Band minimum with Rashba spin–orbit coupling, in a hexagonal lattice with plane group p3

A spin-½ particle in the infinite plane has H = p² + 0.5 p₁σy − 0.5 p₂σx + V, where p₁ and p₂ are the components of −i∇ along ∇x and across it (on the side of ∇y), and

V = −0.4 C₁ + 0.3 C₂ − 0.2 C₃
C₁ = cos x + cos y + cos(x − y)
C₂ = sin(2x − y) − sin(x − 2y) − sin(x + y)
C₃ = sin 2x − sin 2y − sin(2x − 2y)

The coordinates are the phases bᵢ·r of the cell's reciprocal basis, so ∇² = ∂x² + ∂x∂y + ∂y², with energies in units of ħ²b₁²/2m. Reciprocal vectors G = (h, j) have integer entries, and |G|² = h² + hj + j². Bound its least energy E₁ over all Bloch vectors.

Bounds are rounded outwards (lower ones down, upper ones up), and squared distances are rounded up. Percentages come from the printed numbers.

Term by term V ≥ −(0.4×3 + 0.3×3 + 0.2×3) = −2.7, and subdividing the cell proves V ≥ v = −1.21. First bound E₀, the least energy of p² + V, whose eigenfunction is positive and so fully symmetric.

function | t = p² | mean square
f₁ = 1 | 0 | 1
f₂ = cos x + cos y + cos(x − y) | 1 | 3/2
f₃ = sin x − sin y − sin(x − y) | 1 | 3/2
f₄ = cos(2x − y) + cos(x − 2y) + cos(x + y) | 3 | 3/2
f₅ = sin(2x − y) − sin(x − 2y) − sin(x + y) | 3 | 3/2
f₆ = cos 2x + cos 2y + cos(2x − 2y) | 4 | 3/2
f₇ = sin 2x − sin 2y − sin(2x − 2y) | 4 | 3/2
f₈ = sin(3x − y) − sin(2x − 3y) − sin(x + 2y) | 7 | 3/2
f₉ = sin(3x − 2y) − sin(2x + y) − sin(x − 3y) | 7 | 3/2
f₁₀ = sin 3x − sin 3y − sin(3x − 3y) | 9 | 3/2

C₁f₁ = f₂
C₂f₁ = f₅
C₃f₁ = f₇
Vf₁ = −0.4 f₂ + 0.3 f₅ − 0.2 f₇
C₁f₂ = (3/2) f₁ + f₂ + f₄ + (1/2) f₆
C₂f₂ = (1/2) f₈ + (1/2) f₉
C₃f₂ = (1/2) f₃ + (1/2) f₈ − (1/2) f₉ + (1/2) f₁₀
Vf₂ = −0.6 f₁ − 0.4 f₂ − 0.1 f₃ − 0.4 f₄ − 0.2 f₆ + 0.05 f₈ + 0.25 f₉ − 0.1 f₁₀

Orthogonal to f₁ and f₂, p² + V ≥ t + v ≥ 1 − 1.21 = −0.21. So E = −0.376 is a lower bound if the Schur complement of p² + V − E on f₁ and f₂ is nonnegative. Each other function lowers that by at most the product of its couplings over t + v − E, which leaves [[a, b], [b, c]], with
a = 0.376 − 0.135/2.166 − 0.06/3.166 ≥ 0.2947
c = 1.464 − 0.015/0.166 − 0.24/2.166 − 0.06/3.166 − 0.0975/6.166 − 0.015/8.166 ≥ 1.2262
b = −0.6
As a > 0 and ac ≥ b², E₀ ≥ −0.376. From above, f₁ + u f₂ has energy (−1.2 u + 0.9 u²)/(1 + 1.5 u²), and u = 0.46 gives E₀ ≤ −0.274. More functions give −0.33206 ≤ E₀ ≤ −0.33205.

Without V the least energy is min [p² − 0.5 |p|] = −0.0625, so E₁ ≥ −1.2725. Multiplying the minimizing spinor plane wave by that eigenfunction gives E₁ ≤ E₀ − 0.0625 ≤ −0.3945. Completing squares, H = (p₁ + 0.25σy)² + (p₂ − 0.25σx)² − 0.125 + V. A gauge field, even a matrix one, can't bring the kinetic energy below that of the spinor's modulus, so this diamagnetic inequality gives E₁ ≥ E₀ − 0.125 ≥ −0.4571. Or give a share s of p² to the spin terms and the rest to V, and add the two parts' least energies. These rows include the best of s = 0.1, 0.2, …, 0.9:

s | spin part ≥ | lattice part ≥ | E₁ ≥
0.2 | −0.3125 | −0.3993 | −0.7118
0.4 | −0.1563 | −0.4886 | −0.6449
0.6 | −0.1042 | −0.6085 | −0.7127

V's symmetries, with the spin turned to match, and time reversal leave 1/6 of the zone, a triangle with corners Γ = (0, 0), K′ = (2/3, −1/3) and K = (1/3, 1/3). Keep 146 spinor waves, and use H ≥ p² − 0.5 |p| − 1.21 on the rest, with |p| ≥ |G| − max |k|, in a Schur complement at energy 0.4, to get a lower matrix. Cut the domain into cells, and let μ be the lower matrix's least eigenvalue at k, which is at most the lowest band there. For any point c, μ − |k − c|² is concave in k, so its least value at the corners bounds the whole cell. With rounded entries, eight triangles give E₁ ≥ −0.4497:

corners | μ there | c | squared distance to c | least difference
Γ, (1/6, −1/12), (1/6, 1/6) | −0.4057, −0.4233, −0.4288 | (0.15, 0.06) | 0.0351, 0.0185, 0.0135 | −0.4423
(1/6, −1/12), (1/3, −1/6), (1/6, 1/6) | −0.4233, −0.4288, −0.4288 | (0.25, 0) | 0.0209, 0.0209, 0.0209 | −0.4497
(1/6, 1/6), (1/4, 0), (1/3, 1/12) | −0.4288, −0.4285, −0.4237 | (0.23, 0.08) | 0.0061, 0.0052, 0.0111 | −0.4349
(1/6, 1/6), (1/3, 1/12), K | −0.4288, −0.4237, −0.4104 | (0.23, 0.23) | 0.0121, 0.0171, 0.0321 | −0.4425
(1/4, 0), (1/3, −1/6), (1/3, 1/12) | −0.4285, −0.4288, −0.4237 | (0.33, −0.05) | 0.0049, 0.0133, 0.0183 | −0.4421
(1/3, −1/6), (1/2, 0), (1/3, 1/12) | −0.4288, −0.4092, −0.4237 | (0.36, −0.06) | 0.0150, 0.0316, 0.0175 | −0.4438
(1/3, −1/6), K′, (1/2, 0) | −0.4288, −0.4104, −0.4092 | (0.46, −0.17) | 0.0157, 0.0357, 0.0373 | −0.4465
(1/3, 1/12), (1/2, 0), K | −0.4237, −0.4092, −0.4104 | (0.36, 0.17) | 0.0106, 0.0247, 0.0231 | −0.4343

Ritz's value at (5/32, 5/32), found by the bisection below, gives E₁ ≤ −0.428881. The slack is the distance to the best upper bound, as a share of E₀ − E₁ ≈ 0.0968. Now bisect the worst cell repeatedly, each half keeping its parent's bound if that is better. Here the corner values and distances aren't rounded.

method | E₁ ≥ | slack | time
diamagnetic | −0.4571 | 29% | –
sharing, s = 0.4 | −0.6449 | 223% | –
one triangle | −0.5200 | 94% | 20 ms
eight triangles | −0.4496 | 21% | 0.2 s
30 triangles | −0.4322 | 3.4% | 0.9 s
120 triangles | −0.42905 | 0.17% | 3.4 s
500 triangles | −0.428884 | 0.0031% | 13 s

So −0.428884 ≤ E₁ ≤ −0.428881. At Γ the band is at least −0.4057, so the minimum isn't there. The spin terms gain between 1.54 and 1.55 times what they do without V. At other couplings:

spin–orbit terms times | E₀ − E₁ | without V | a near-best k
0.5 | [0.0239, 0.0241] | 0.0156 | (0.13, 0)
1 | [0.0968, 0.0969] | 0.0625 | (0.16, 0.16)
1.5 | [0.2189, 0.2191] | 0.1406 | (0.26, 0.26)